# Decoupling the two spins with squares of Cholesky vectors: 6 electrons in 5 orbitals of ZnCl(CH₃)₂⁻

ZnCl(CH₃)₂⁻, trigonal planar at the metal. Bond lengths in Å: Zn–C7 2.03; C7–H9, C7–H10 1.10. We keep 6 electrons in 5 localized RHF/def2-SVP orbitals, and freeze the other 60. Filled in the mean field: 1 = σ(C7–H9), 2 = σ(C7–H10), 3 = σ(Zn–C7). Empty: 4 = σ*(C7–H9), 5 = σ*(C7–H10). The exchange integrals (pq|pq) listed below are rounded up, to keep the repulsion positive.

H = Σ h_pq E_pq + ½ Σ (pq|rs) (E_pq E_rs − δ_qr E_ps), where E_pq = a†_p↑ a_q↑ + a†_p↓ a_q↓. It is defined by these rounded integrals, in millihartree, with h_pq = h_qp and (pq|rs) = (qp|rs) = (rs|pq). Any others are zero.
h11 = −2679, h22 = −2680, h33 = −2356, h44 = −1896, h55 = −1893, h12 = −145, h13 = −103, h14 = −315, h15 = −41, h23 = −102, h24 = −40, h25 = −314, h34 = 3, h35 = 3, h45 = 3
(11|11) = 674, (11|22) = 390, (11|33) = 403, (11|44) = 623, (11|55) = 412, (22|22) = 675, (22|33) = 405, (22|44) = 413, (22|55) = 623, (33|33) = 543, (33|44) = 421, (33|55) = 421, (44|44) = 630, (44|55) = 437, (55|55) = 630
(12|12) = 16, (13|13) = 24, (14|14) = 150, (15|15) = 20, (23|23) = 24, (24|24) = 20, (25|25) = 150, (34|34) = 24, (35|35) = 24, (45|45) = 24
(11|12) = 19, (11|13) = 10, (11|14) = −8, (11|15) = 6, (11|23) = −9, (11|24) = 29, (11|25) = 89, (11|34) = 23, (11|35) = −24, (11|45) = 10, (22|12) = 19, (22|13) = −9, (22|14) = 89, (22|15) = 29, (22|23) = 9, (22|24) = 6, (22|25) = −7, (22|34) = −24, (22|35) = 23, (22|45) = 10, (33|13) = 28, (33|14) = 88, (33|15) = −9, (33|23) = 28, (33|24) = −9, (33|25) = 87, (33|34) = 2, (33|35) = 2, (33|45) = −21, (44|12) = 13, (44|13) = 5, (44|14) = 2, (44|15) = 3, (44|23) = −2, (44|24) = 21, (44|25) = 102, (44|34) = 13, (44|35) = −18, (44|45) = 3, (55|12) = 13, (55|13) = −1, (55|14) = 102, (55|15) = 21, (55|23) = 3, (55|24) = 3, (55|25) = 1, (55|34) = −18, (55|35) = 13, (55|45) = 4
(12|13) = −3, (12|14) = 8, (12|15) = 15, (12|23) = −3, (12|24) = 15, (12|25) = 8, (12|45) = 14, (13|14) = 11, (13|15) = −7, (13|23) = 4, (13|24) = −1, (13|25) = 4, (13|34) = 17, (13|35) = −2, (13|45) = −5, (14|15) = 5, (14|23) = 4, (14|24) = −4, (14|25) = 39, (14|34) = −11, (14|35) = −4, (14|45) = −5, (15|23) = −1, (15|24) = 13, (15|25) = −4, (15|34) = −4, (15|35) = 5, (15|45) = 18, (23|24) = −7, (23|25) = 10, (23|34) = −2, (23|35) = 17, (23|45) = −5, (24|25) = 5, (24|34) = 5, (24|35) = −4, (24|45) = 18, (25|34) = −3, (25|35) = −12, (25|45) = −5, (34|35) = −6

Proved bounds are rounded outwards, and the gaps between them come from the printed numbers. Means, estimates and other approximate numbers below are rounded one at a time, so a list of them can miss its exact total in the last digit, and one that shows as zero may just be small. The bounds and gains that are used to compare choices come from unrounded coefficients, so a proof with rounded ones can differ from them. Choices that are combined are tuned again together, so their gains do not simply add.

The aim is to bound the lowest energy E of 6 electrons from below. Every level has a state with three electrons of each spin. One spin then has 10 states, against 100 for both together. So the plan is to pay for the repulsion between opposite spins with squares, and to solve what is left for each spin exactly.

## A trial state

H is small enough to diagonalize numerically, so we use the ground state and its energy to choose a short trial state, allowing up to seven configurations and 26 determinants in all. For an upper bound, mix these configurations, where |2↑↓02⟩ means a†_1↑ a†_1↓ a†_2↑ a†_3↓ a†_5↑ a†_5↓ acting on the vacuum, and so on:
φ1 = |22200⟩
φ2 = |20202⟩
φ3 = |02220⟩
φ4 = |↑↑2↓↓⟩ + |↑↓2↑↓⟩ − 2|↑↓2↓↑⟩ − 2|↓↑2↑↓⟩ + |↓↑2↓↑⟩ + |↓↓2↑↑⟩
φ5 = |2↑↓02⟩ − |2↓↑02⟩
φ6 = |↑2↓20⟩ − |↓2↑20⟩
φ7 = |22002⟩
The determinant |22200⟩ has the energy −2·2679 − 2·2680 − 2·2356 + 674 + 675 + 543 + 4·390 + 4·403 + 4·405 − 2·16 − 2·24 − 2·24 = −8874. By the Slater–Condon rules, the lower triangle of ⟨φi|H + 8874|φj⟩ is
φ1: 0
φ2: 150, 1673
φ3: 150, 0, 1678
φ4: −234, −150, −150, 21468
φ5: 24, −142, 0, 6, 2990
φ6: 22, 0, −138, 12, 0, 2990
φ7: 24, 24, 0, 0, −180, 0, 1677
Take ψ = 100 φ1 − 9 φ2 − 9 φ3 + φ4 − φ5 − φ6 − φ7. Then ⟨ψ|H + 8874|ψ⟩ = −299848 and ⟨ψ|ψ⟩ = 10179, so E ≤ −8874 − 299848/10179 ≤ −8903.4.

## The repulsion between the spins

For one spin, let δn1 be the occupation of orbital 1 less its value in φ1, let T12 = a†_1 a_2 + a†_2 a_1, and so on, and let X_pq be δn_p for p = q and T_pq for p < q. Then
H = −4288 + H↑ + H↓ + C, with C = Σ (pq|rs) X_pq↑ X_rs↓.
Here H↑ has all the terms that act only on up electrons, along with the mean field of the down electrons in φ1, and likewise H↓. Eliminate δn5, since the δn add up to zero, and factorize C by Cholesky's method, each time taking the largest remaining diagonal element among the T that excite φ1. With the vectors rounded, and their weights lowered to keep the rest positive,
C = 148 L1↑ L1↓ + 139 L2↑ L2↓ + 23 L3↑ L3↓ + 21 L4↑ L4↓ + 18 L5↑ L5↓ + 7 L6↑ L6↓ + C′
L1 = T14 − 0.73 δn1 − 0.09 δn2 − 0.09 δn3 − 0.67 δn4 + 0.05 T12 + 0.07 T13 + 0.03 T15 + 0.03 T23 − 0.03 T24 + 0.26 T25 − 0.07 T34 − 0.03 T35 − 0.03 T45
L2 = T25 + 0.83 δn1 − 0.03 δn2 + 0.64 δn3 + 0.91 δn4 + 0.04 T12 + 0.01 T13 − 0.04 T15 + 0.06 T23 + 0.04 T24 − 0.08 T35 − 0.03 T45
L3 = T34 + 1.44 δn1 − 0.3 δn2 + 0.82 δn3 + 1.03 δn4 + 0.02 T12 + 0.76 T13 − 0.03 T14 − 0.16 T15 − 0.07 T23 + 0.2 T24 − 0.01 T25 − 0.27 T35 − 0.01 T45
L4 = T35 − 1.04 δn1 + 0.35 δn2 + 0.04 δn3 − 0.82 δn4 + 0.04 T12 + 0.15 T13 + 0.01 T14 + 0.17 T15 + 0.82 T23 − 0.11 T24 + 0.01 T25 − 0.02 T45
L5 = T24 + 0.49 δn1 + 0.27 δn2 − 1.06 δn3 + 0.18 δn4 + 0.81 T12 − 0.21 T13 + 0.03 T14 + 0.78 T15 − 0.27 T23 + 0.04 T25 − 0.01 T35 + 0.98 T45
L6 = T15 − 0.67 δn1 + 0.28 δn2 − 1.11 δn3 − 0.77 δn4 + 0.47 T12 − 0.27 T13 − 0.03 T23 + 0.06 T24 − 0.03 T25 + 0.04 T35 + 0.57 T45
Exact elimination shows that the matrix of C′ is positive too, so C′ is a sum of more such terms.

## The plain squares

The square (L↑ + L↓)² shows that L↑ L↓ ≥ −½ L↑² − ½ L↓². Using this for every term cancels the repulsion within each spin too, and leaves each spin the one-electron operator
F = −2487 − 187 δn1 − 182.5 δn2 + 26.5 δn3 + 594 δn4 + 595 δn5 − 86 T12 − 59.5 T13 + T14 − 3 T15 − 59.5 T23 − 2 T24 + 2 T25 − 4.5 T34 − 4 T35 − 4.5 T45
Its lowest eigenvalue, rounded down and checked in exact arithmetic, gives Onsager's bound, E ≥ −4288 − 2·2487.1 = −9262.2, which is about 358.8 below the upper bound. In φ1, each T_ia from a filled to an empty orbital has ⟨T_ia²⟩ = 1, so these squares have the mean Σ (ia|ia) = 150 + 20 + 20 + 150 + 24 + 24 = 388.

## Squares that nearly vanish

Let A be the anti-Hermitian partner of L, with a†_i a_a − a†_a a_i in place of each such T_ia, and no other terms. Then L + A annihilates φ1. For any w > 0 and any y,
w |L↑ + y A↑ + L↓/4w|² = ½ L↑ L↓ + w |L↑ + y A↑|² + L↓²/16w,
where |B|² = B†B, and the same square with the spins exchanged pays for the other half. The plain square has w = ¼ and y = 0. With y near 1, a larger w lowers φ1 less, but lowers the state that L excites more. Suppose that L has the weight K, and that the state excited by its first T lies Δ above φ1 in F. If nothing else mattered, the best values would be w = √(Δ² + K²)/4K and y = Δ/√(Δ² + K²), and would raise the bound by K + Δ − √(Δ² + K²).

That estimate takes each vector alone, and ignores all other states and terms. The last column is what each really adds to those above it, with every w and y tuned (computed, not proved).

| vector | K | Δ | estimated w | estimated gain | computed gain |
| --- | --- | --- | --- | --- | --- |
| L1 | 148 | 781 | 1.3 | 134.1 | 137.6 |
| L2 | 139 | 777.5 | 1.4 | 126.7 | 116.6 |
| L3 | 23 | 567.5 | 6.2 | 22.5 | 27.2 |
| L4 | 21 | 568.5 | 6.8 | 20.6 | 20.0 |
| L5 | 18 | 776.5 | 10.8 | 17.8 | 28.0 |
| L6 | 7 | 782 | 27.9 | 7.0 | 6.0 |

Treat L1, L2, L3, L4, L5 and L6, and keep the plain squares for the rest. Each spin is then left with the matrix F − Σ K (w |L + y A|² + L²/16w − ½ L²). Rounding can spoil the best w and y, so for a proof we tune them three times, with different safety margins, and keep the best rounded set.
Tuning gives (w, y) = (0.98, 0.93) for L1, (w, y) = (0.98, 0.97) for L2, (w, y) = (1.25, 0.97) for L3, (w, y) = (1.31, 0.98) for L4, (w, y) = (1.63, 1.08) for L5 and (w, y) = (1.39, 1) for L6. With one spin's occupations written in a row, the lowest diagonal elements of its matrix are then about
11100: −2319, 11010: −2079, 01110: −2164, 11001: −2080, 10101: −2194, 10011: −2086, 01011: −2043, 00111: −2183
Its lowest eigenvector has a weight of about 1.00 on the mean field, and its lowest eigenvalue is at least −2319.5. So E ≥ −4288 − 2·2319.5 = −8927.

The lower bound is at most 23.6 below the upper bound. Evaluating each nonnegative part in ψ shows where that slack lies.

| part | slack |
| --- | --- |
| the squares for L1 | 2.4 |
| the squares for L2 | 2.5 |
| the squares for L3 | 3.1 |
| the squares for L4 | 2.2 |
| the squares for L5 | 3.1 |
| the squares for L6 | 0.8 |
| the plain squares for the rest of C | 5.8 |
| each spin's matrix, above its lowest eigenvalue | 3.6 |
| rounding of the total and of the rows above | 0.1 |

We also tried measuring each X in the squares from a new centre, found by a numerical search. A proof with the new centres doesn't raise the bound, so keep the simpler one.

## Result

So −8927.0 ≤ E ≤ −8903.4 is proved for this Hamiltonian. The window is 23.6 millihartree wide, against the 29.4 by which the upper bound lies below the mean-field determinant. Diagonalizing in floating point gives E ≈ −8905.0, which isn't part of the proof.

# The same method for 6 electrons in 5 orbitals of ZnCl(CH₃)₂⁻ with its Zn–C7 bond stretched to 3.15 Å

ZnCl(CH₃)₂⁻, trigonal planar at the metal, with its Zn–C7 bond stretched from 2.03 to 3.15 Å. Bond lengths in Å: C7–H9, C7–H10 1.10. We keep 6 electrons in 5 localized RHF/def2-SVP orbitals, and freeze the other 60. Filled in the mean field: 1 = σ(C7–H9), 2 = σ(C7–H10), 3 = σ(Zn–C7). Empty: 4 = σ*(C7–H9), 5 = σ*(C7–H10). The exchange integrals (pq|pq) listed below are rounded up, to keep the repulsion positive.

H = Σ h_pq E_pq + ½ Σ (pq|rs) (E_pq E_rs − δ_qr E_ps), where E_pq = a†_p↑ a_q↑ + a†_p↓ a_q↓. It is defined by these rounded integrals, in millihartree, with h_pq = h_qp and (pq|rs) = (qp|rs) = (rs|pq). Any others are zero.
h11 = −2607, h22 = −2608, h33 = −2065, h44 = −1824, h55 = −1822, h12 = −148, h13 = −97, h14 = −298, h15 = −46, h23 = −96, h24 = −46, h25 = −298, h34 = −15, h35 = −15, h45 = −3
(11|11) = 676, (11|22) = 388, (11|33) = 378, (11|44) = 622, (11|55) = 410, (22|22) = 677, (22|33) = 378, (22|44) = 410, (22|55) = 622, (33|33) = 470, (33|44) = 394, (33|55) = 394, (44|44) = 625, (44|55) = 435, (55|55) = 625
(12|12) = 15, (13|13) = 22, (14|14) = 150, (15|15) = 20, (23|23) = 22, (24|24) = 20, (25|25) = 150, (34|34) = 22, (35|35) = 22, (45|45) = 24
(11|12) = 19, (11|13) = 14, (11|14) = −7, (11|15) = 7, (11|23) = −7, (11|24) = 30, (11|25) = 88, (11|34) = 26, (11|35) = −19, (11|45) = 9, (22|12) = 19, (22|13) = −7, (22|14) = 89, (22|15) = 30, (22|23) = 13, (22|24) = 7, (22|25) = −7, (22|34) = −19, (22|35) = 26, (22|45) = 9, (33|12) = 1, (33|13) = 25, (33|14) = 79, (33|15) = −7, (33|23) = 25, (33|24) = −7, (33|25) = 79, (33|34) = 5, (33|35) = 5, (33|45) = −19, (44|12) = 13, (44|13) = 10, (44|14) = 4, (44|15) = 3, (44|23) = 1, (44|24) = 22, (44|25) = 101, (44|34) = 18, (44|35) = −12, (44|45) = 1, (55|12) = 13, (55|13) = 1, (55|14) = 101, (55|15) = 22, (55|23) = 9, (55|24) = 3, (55|25) = 4, (55|34) = −12, (55|35) = 18, (55|45) = 1
(12|13) = −3, (12|14) = 9, (12|15) = 14, (12|23) = −3, (12|24) = 14, (12|25) = 9, (12|45) = 14, (13|14) = 10, (13|15) = −7, (13|23) = 4, (13|25) = 5, (13|34) = 16, (13|35) = −2, (13|45) = −4, (14|15) = 5, (14|23) = 4, (14|24) = −4, (14|25) = 39, (14|34) = −6, (14|35) = −1, (14|45) = −6, (15|23) = −1, (15|24) = 13, (15|25) = −4, (15|34) = −3, (15|35) = 5, (15|45) = 18, (23|24) = −7, (23|25) = 11, (23|34) = −2, (23|35) = 16, (23|45) = −4, (24|25) = 5, (24|34) = 5, (24|35) = −3, (24|45) = 18, (25|34) = −1, (25|35) = −7, (25|45) = −6, (34|35) = −5

The aim is to bound the lowest energy E of 6 electrons from below. Every level has a state with three electrons of each spin. One spin then has 10 states, against 100 for both together.

## A trial state

H is small enough to diagonalize numerically, so we use the ground state and its energy to choose a short trial state, allowing up to seven configurations and 26 determinants in all. For an upper bound, mix these configurations, where |↑↓2↑↓⟩ means a†_1↑ a†_2↓ a†_3↑ a†_3↓ a†_4↑ a†_5↓ acting on the vacuum, and so on:
φ1 = |22200⟩
φ2 = |02220⟩
φ3 = |20202⟩
φ4 = |↑↑2↓↓⟩ + |↑↓2↑↓⟩ − 2|↑↓2↓↑⟩ − 2|↓↑2↑↓⟩ + |↓↑2↓↑⟩ + |↓↓2↑↑⟩
φ5 = |22020⟩
φ6 = |22002⟩
φ7 = |00222⟩
The determinant |22200⟩ has the energy −2·2607 − 2·2608 − 2·2065 + 676 + 677 + 470 + 4·388 + 4·378 + 4·378 − 2·15 − 2·22 − 2·22 = −8279. By the Slater–Condon rules, the lower triangle of ⟨φi|H + 8279|φj⟩ is
φ1: 0
φ2: 150, 1657
φ3: 150, 0, 1662
φ4: −234, −150, −150, 21294
φ5: 22, 22, 0, 0, 1489
φ6: 22, 0, 22, 0, 24, 1493
φ7: 0, 150, 150, −234, 0, 0, 3333
Take ψ = 100 φ1 − 9 φ2 − 9 φ3 + φ4 − φ5 − φ6 + φ7. Then ⟨ψ|H + 8279|ψ⟩ = −298780 and ⟨ψ|ψ⟩ = 10177, so E ≤ −8279 − 298780/10177 ≤ −8308.3.

## The repulsion between the spins

For one spin, let δn1 be the occupation of orbital 1 less its value in φ1, let T12 = a†_1 a_2 + a†_2 a_1, and so on, and let X_pq be δn_p for p = q and T_pq for p < q. Then
H = −4111 + H↑ + H↓ + C, with C = Σ (pq|rs) X_pq↑ X_rs↓.
Eliminate δn5, since the δn add up to zero, and factorize C by Cholesky's method, each time taking the largest remaining diagonal element among the T that excite φ1. With the vectors rounded, and their weights lowered to keep the rest positive,
C = 148 L1↑ L1↓ + 138 L2↑ L2↓ + 21 L3↑ L3↓ + 20 L4↑ L4↓ + 18 L5↑ L5↓ + 7 L6↑ L6↓ + C′
L1 = T14 − 0.72 δn1 − 0.08 δn2 − 0.15 δn3 − 0.65 δn4 + 0.06 T12 + 0.07 T13 + 0.03 T15 + 0.03 T23 − 0.03 T24 + 0.26 T25 − 0.04 T34 − 0.01 T35 − 0.04 T45
L2 = T25 + 0.8 δn1 − 0.06 δn2 + 0.58 δn3 + 0.87 δn4 + 0.05 T12 + 0.02 T13 − 0.04 T15 + 0.07 T23 + 0.04 T24 − 0.05 T35 − 0.03 T45
L3 = T34 + 1.55 δn1 − 0.34 δn2 + 0.74 δn3 + 1.2 δn4 + 0.02 T12 + 0.75 T13 − 0.13 T15 − 0.08 T23 + 0.22 T24 + 0.02 T25 − 0.23 T35 − 0.01 T45
L4 = T35 − 1.22 δn1 + 0.28 δn2 − 0.28 δn3 − 0.93 δn4 + 0.03 T12 + 0.09 T13 + 0.02 T14 + 0.2 T15 + 0.79 T23 − 0.08 T24 + 0.02 T25 − 0.01 T34 − 0.02 T45
L5 = T24 + 0.56 δn1 + 0.32 δn2 − 0.96 δn3 + 0.23 δn4 + 0.75 T12 − 0.17 T13 + 0.03 T14 + 0.77 T15 − 0.3 T23 + 0.03 T25 + 0.01 T34 − 0.01 T35 + 0.97 T45
L6 = T15 − 0.77 δn1 + 0.2 δn2 − 1.11 δn3 − 0.96 δn4 + 0.45 T12 − 0.4 T13 + 0.01 T14 + 0.05 T24 − 0.01 T25 − 0.02 T34 + 0.04 T35 + 0.59 T45
Exact elimination shows that the matrix of C′ is positive too, so C′ is a sum of more such terms.

## The plain squares

The square (L↑ + L↓)² shows that L↑ L↓ ≥ −½ L↑² − ½ L↓². Using this for every term cancels the repulsion within each spin too, and leaves each spin the one-electron operator
F = −2276 − 164.5 δn1 − 164 δn2 + 108 δn3 + 607.5 δn4 + 609.5 δn5 − 87 T12 − 50.5 T13 + 1.5 T14 − T15 − 50.5 T23 − T24 − 0.5 T25 − 4 T34 − 4.5 T35 − 8.5 T45
Its lowest eigenvalue, rounded down and checked in exact arithmetic, gives Onsager's bound, E ≥ −4111 − 2·2276.1 = −8663.2, which is about 354.9 below the upper bound. In φ1, each T_ia from a filled to an empty orbital has ⟨T_ia²⟩ = 1, so these squares have the mean Σ (ia|ia) = 150 + 20 + 20 + 150 + 22 + 22 = 384.

## Squares that nearly vanish

The last column is what each really adds to those above it, with every w and y tuned (computed, not proved).

| vector | K | Δ | estimated w | estimated gain | computed gain |
| --- | --- | --- | --- | --- | --- |
| L1 | 148 | 772 | 1.3 | 133.9 | 136.9 |
| L2 | 138 | 773.5 | 1.4 | 125.8 | 115.7 |
| L3 | 21 | 499.5 | 6.0 | 20.6 | 24.7 |
| L4 | 20 | 501.5 | 6.3 | 19.6 | 19.3 |
| L5 | 18 | 771.5 | 10.7 | 17.8 | 27.8 |
| L6 | 7 | 774 | 27.6 | 7.0 | 6.0 |

Treat L1, L2, L3, L4, L5 and L6, and keep the plain squares for the rest.
Tuning gives (w, y) = (1, 0.93) for L1, (w, y) = (1, 0.97) for L2, (w, y) = (1.19, 0.99) for L3, (w, y) = (1.25, 0.99) for L4, (w, y) = (1.66, 1.07) for L5 and (w, y) = (1.35, 1) for L6. With one spin's occupations written in a row, the lowest diagonal elements of its matrix are then about
11100: −2111, 11010: −1908, 01110: −1971, 11001: −1909, 10101: −1993, 10011: −1913, 01011: −1876, 00111: −2000
Its lowest eigenvector has a weight of about 0.99 on the mean field, and its lowest eigenvalue is at least −2110.9. So E ≥ −4111 − 2·2110.9 = −8332.8.

The lower bound is at most 24.5 below the upper bound.

| part | slack |
| --- | --- |
| the squares for L1 | 2.2 |
| the squares for L2 | 2.3 |
| the squares for L3 | 2.5 |
| the squares for L4 | 2.1 |
| the squares for L5 | 3.0 |
| the squares for L6 | 0.8 |
| the plain squares for the rest of C | 7.7 |
| each spin's matrix, above its lowest eigenvalue | 3.8 |
| rounding of the total and of the rows above | 0.1 |

We also tried measuring each X in the squares from a new centre, found by a numerical search. A proof with the new centres doesn't raise the bound, so keep the simpler one.

## Result

So −8332.8 ≤ E ≤ −8308.3 is proved for this Hamiltonian. The window is 24.5 millihartree wide, against the 29.3 by which the upper bound lies below the mean-field determinant. Diagonalizing in floating point gives E ≈ −8309.7, which isn't part of the proof.